Relaxation rate of a facilitated spin chain with a softened constraint

In equilibrium the sites of an infinite chain independently hold 0 or 1, with probabilities 1/2 and 1/2. Site i is redrawn at rate 1 if at least one of the sets {i − 1, i + 1} and {i + 1, i + 2} holds only 1's, and at rate 1/20 otherwise. Bound the generator's gap Δ.

All bounds are rounded outwards (lower ones down, upper ones up). The percentage width comes from the printed bounds, as does the percentage after “at least”, which is rounded down.

Minus the generator is H = Σhᵢ, where hᵢ = g(1 − average over site i), and the rate g depends on the context, which is written with a dot for that site. Comparison with independent sites gives Δ ≥ 1/20.

On 2 free sites (in parentheses) between fixed ones, the nonzero blocks of H are
0(00,01,10,11)00 (and 1 more with this spectrum): [[2,−1,−1,0], [−1,2,0,−1], [−1,0,2,−1], [0,−1,−1,2]]/40, eigenvalues 0, 1/20 (×2), 1/10
0(00,01,10,11)10 (and 1 more with this spectrum): [[2,−1,−1,0], [−1,21,0,−20], [−1,0,21,−20], [0,−20,−20,40]]/40, characteristic polynomial x(40x − 21)(40x² − 63x + 4), eigenvalues 0, (63 − √3329)/80, 21/40, (63 + √3329)/80
0(00,01,10,11)11 (and 1 more with this spectrum): [[21,−20,−1,0], [−20,40,0,−20], [−1,0,21,−20], [0,−20,−20,40]]/40, characteristic polynomial x(x − 1)(40x² − 82x + 23), eigenvalues 0, (41 − √761)/40, 1, (41 + √761)/40
1(00,01,10,11)00 (and 1 more with this spectrum): [[2,−1,−1,0], [−1,21,0,−20], [−1,0,2,−1], [0,−20,−1,21]]/40, characteristic polynomial x(20x − 1)(800x² − 880x + 61), eigenvalues 0, 1/20, (22 − √362)/40, (22 + √362)/40

On 3 free sites, the slowest blocks of H are
0(000,001,010,011,100,101,110,111)00 (and 1 more with this spectrum): [[3,−1,−1,0,−1,0,0,0], [−1,3,0,−1,0,−1,0,0], [−1,0,3,−1,0,0,−1,0], [0,−1,−1,22,0,0,0,−20], [−1,0,0,0,3,−1,−1,0], [0,−1,0,0,−1,22,0,−20], [0,0,−1,0,−1,0,3,−1], [0,0,0,−20,0,−20,−1,41]]/40, characteristic polynomial x(20x − 1)(10x − 1)(320x² − 200x + 13)(6400x³ − 11040x² + 1924x − 77), eigenvalues 0, 1/20, 0.0599, (25 − √365)/80, 1/10, …
1(000,001,010,011,100,101,110,111)00 (and 1 more with this spectrum): [[3,−1,−1,0,−1,0,0,0], [−1,3,0,−1,0,−1,0,0], [−1,0,22,−1,0,0,−20,0], [0,−1,−1,22,0,0,0,−20], [−1,0,0,0,3,−1,−1,0], [0,−1,0,0,−1,22,0,−20], [0,0,−20,0,−1,0,22,−1], [0,0,0,−20,0,−20,−1,41]]/40, eigenvalues 0, 1/20, 0.0625, 0.0839, 0.118, …

Upper bounds. A test function Σₓe^(ikx)uₓ gives Δ ≤ f/S, its Dirichlet form over its variance, per site. Below, [w] is 1 where the string w occurs and 0 elsewhere. For u = [000] at k = 0, f sums probability × rate × |change|² over one direction of each move that contributes: 00(1→0)00 1/32 × 1/40 × 9; 00(1→0)01 1/32 × 1/40 × 4; 00(1→0)10 1/32 × 1/40 × 1; 00(1→0)11 1/32 × 1/2 × 1; 10(1→0)00 1/32 × 1/40 × 4; 10(1→0)01 1/32 × 1/40 × 1; 1(1→0)00 1/16 × 1/40 × 1. S is the Fourier sum of the covariances at all distances. The best few distinct bounds from each length of string, with k the best multiple of π/2 or π/3 for each u:
u | mean | covariance at distance 0, 1, … | k | S | f | Δ ≤
[0] | 1/2 | 1/4 | 0 | 1/4 | 13/128 | 13/32
[00] | 1/4 | 3/16, 1/16 | 0 | 5/16 | 31/640 | 31/200
[10] | 1/4 | 3/16, −1/16 | π | 5/16 | 5/64 | 1/4
[000] | 1/8 | 7/64, 3/64, 1/64 | 0 | 15/64 | 41/1280 | 41/300
[100] | 1/8 | 7/64, −1/64, −1/64 | π/2 | 9/64 | 33/1280 | 11/60
[0000] | 1/16 | 15/256, 7/256, 3/256, 1/256 | 0 | 37/256 | 13/640 | 26/185
[00000] | 1/32 | 31/1024, 15/1024, 7/1024, 3/1024, … | 0 | 83/1024 | 127/10240 | 127/830
[000000] | 1/64 | 63/4096, 31/4096, 15/4096, 7/4096, … | 0 | 177/4096 | 301/40960 | 0.171
Optimizing u on 2, 3, 7, 9 sites (2, 4, 64, 256 parameters, 0.6 s) gives Δ ≤ 0.155, 0.130, 0.1013, 0.1004 at k = 0.

Lower bounds. Let εₘ be the least nonzero level of m consecutive terms with the worst fixed boundary. Terms more than 2 apart commute, so their products are ≥ 0, and ‖h‖ ≤ 1. Squaring the block and adding its translates, as Knabe did, then gives Δ ≥ (mεₘ − 2²)/(m − 2), which no length below makes positive. More flexibly, a semidefinite program makes Σᵢⱼhᵢhⱼ/(m − |i − j|) − γΣhᵢ/m + Y⊗1 − 1⊗Y ≥ 0 on the block, where Y acts on the excited states of m − 1 terms, within each class of strings that they connect. Over all translates Y cancels and only distant products are missing, so H² ≥ γH and Δ ≥ γ.
m | largest matrix | εₘ ≥ | that boundary | unknowns in Y | γ | seconds
3 | 8 | 1/20 | 0…00 | 48 | fails (≈ −0.072) | 0.03
4 | 16 | 1/20 | 0…00 | 224 | 0.0785 | 0.1
5 | 32 | 1/20 | 0…00 | 960 | 0.0933 | 0.6
6 | 64 | 1/20 | 0…00 | 3968 | 0.0977 | 12
7 | 128 | 0.049999 | 0…00 | – | not run | 0.05
8 | 256 | 0.049999 | 0…00 | – | not run | 0.2

What mattered at m = 5. Each version of that inequality is limited by a worst block state (uncertified), whose products at distance 0, 1, … add up to about the best γ, in units of its energy. With Y = 0 it has 57, 17, 18, 6, 2% of its energy on successive terms, whereas Y forces equal shares.
version | % of its energy in the leading contexts | products by distance | γ
Y = 0 | 0·11: 40, 0·00: 17, 0·10: 14, 1·11: 10, the rest: 19 | 0.573, −0.245, −0.435, 0.067, 0.006 | none
no products beyond distance 2 | 0·00: 25, 0·11: 22, 0·10: 13, 0·01: 12, the rest: 28 | 0.3571, −0.1643, −0.1612 | 0.0315
full | 0·00: 32, 0·11: 19, 0·01: 15, 0·10: 14, the rest: 20 | 0.2772, −0.1235, −0.0983, 0.0308, 0.0072 | 0.0933

So 0.0977 ≤ Δ ≤ 0.1004, a width of 2.7% of the upper bound. The level ε₈ ≤ 0.050001, with ≈0, ≈0, ≈0, ≈0, ≈0, ≈0, ≈0, 100% of its energy on successive terms (averaged over its degenerate states), lies at least 48% below Δ: the ends put it inside the bulk gap.